Temple and Schur bounds for Fe₄ as a sulfide-bridged cubane

Sites 1, 4 are Fe²⁺ (s = 2); sites 2, 3 are Fe³⁺ (s = 5/2). H = Σ J Sᵢ·Sⱼ over 6 bonds (model values, cm⁻¹):
J = 280 on 3–4
J = 250 on 1–2, 1–3, 2–3, 2–4
J = 150 on 1–4
Bound E(S), the lowest energy of total spin S, and find the ground state's spin.

Bounds are rounded outwards (lower ones down, upper ones up), and the squared elements w and the terms of Schur's sum are rounded up. Errors and differences come from the printed numbers.

With S(…) summing spins, H is H₀ = 150 S₁·S₄ + 250 S(1,4)·S₃ + 250 S(1,3,4)·S₂ plus V = 30 S₃·S₄. If S(1,4) and S(1,3,4) have spins a and b, H₀ has Kambe's levels ε = −50 a(a+1) + 125 S(S+1) − 3087.5. Also 30 S₃·S₄ ≥ −30×2×(5/2 + 1) = −210.

By Weyl, a sector's nth level is at least its nth ε − 210; ρ is this bound for n = 2. Its first Kambe state has ⟨H⟩ = η ≥ E, where each bond of V adds J × projection factors × the dot product of the groups it joins. V's squared elements w to other states follow from 6j symbols, and only nonzero ones are listed. Temple gives E ≥ η − Σw/(ρ − η) if η < ρ. The Schur complement gives E ≥ L if L < ρ and Σ w/(ε − 210 − L) ≤ η − L.

S = 0, 5 multiplets: (a, b) = (4, 5/2) at ε = −4087.5, (3, 5/2) at −3687.5, (2, 5/2) at −3387.5, (1, 5/2) at −3187.5, …
  η = −4087.5 + 30×(1/2)×(−10) = −4237.5, and ρ = −3897.5.
  To (3, 5/2) at −3687.5: w = 30²×20/7 < 2572
  Temple: E ≥ −4237.5 − 2572/340 ≥ −4245.07.
  Schur: L = −4244.91 works, as 2572/347.41 ≤ 7.404 ≤ 7.41.

S = 1, 13 multiplets: (a, b) = (4, 3/2) at ε = −3837.5, (4, 5/2) at −3837.5, (4, 7/2) at −3837.5, (3, 3/2) at −3437.5, …
  η = −3837.5 + 30×(1/2)×(−25/2) = −4025. The lowest ε is degenerate, so Weyl's E ≥ −4047.5 stands.

Diagonalization certifies −4243.1168 ≤ E(0) ≤ −4243.1167. Errors from that upper end, relative to η − E ≈ −4237.5 + 4243.1167 = 5.6167, with Schur and Ritz keeping the lowest Kambe states exactly:
  Weyl: ≥ −4297.5 (968%)
  Temple: ≥ −4245.07 (35%)
  1 state: ≥ −4244.91 (32%), ≤ −4237.5 (100%)
  2 states: ≥ −4243.140 (0.41%), ≤ −4243.023 (1.7%)
  3 states: ≥ −4243.1171 (<0.01%), ≤ −4243.1156 (0.020%)
Second-order perturbation theory, −4237.5 − 2572/400 ≈ −4243.93, is too low by 14% of η − E.

For other spins Weyl gives E(2) ≥ −3547.5 from (4, 3/2), E(3) ≥ −2797.5 from (4, 3/2), E(4) ≥ −1797.5 from (4, 3/2), and no less for the rest. So S = 0 is lowest, by between −4047.5 + 4243.1167 = 195.6167 and −4025 + 4243.1168 = 218.1168 cm⁻¹.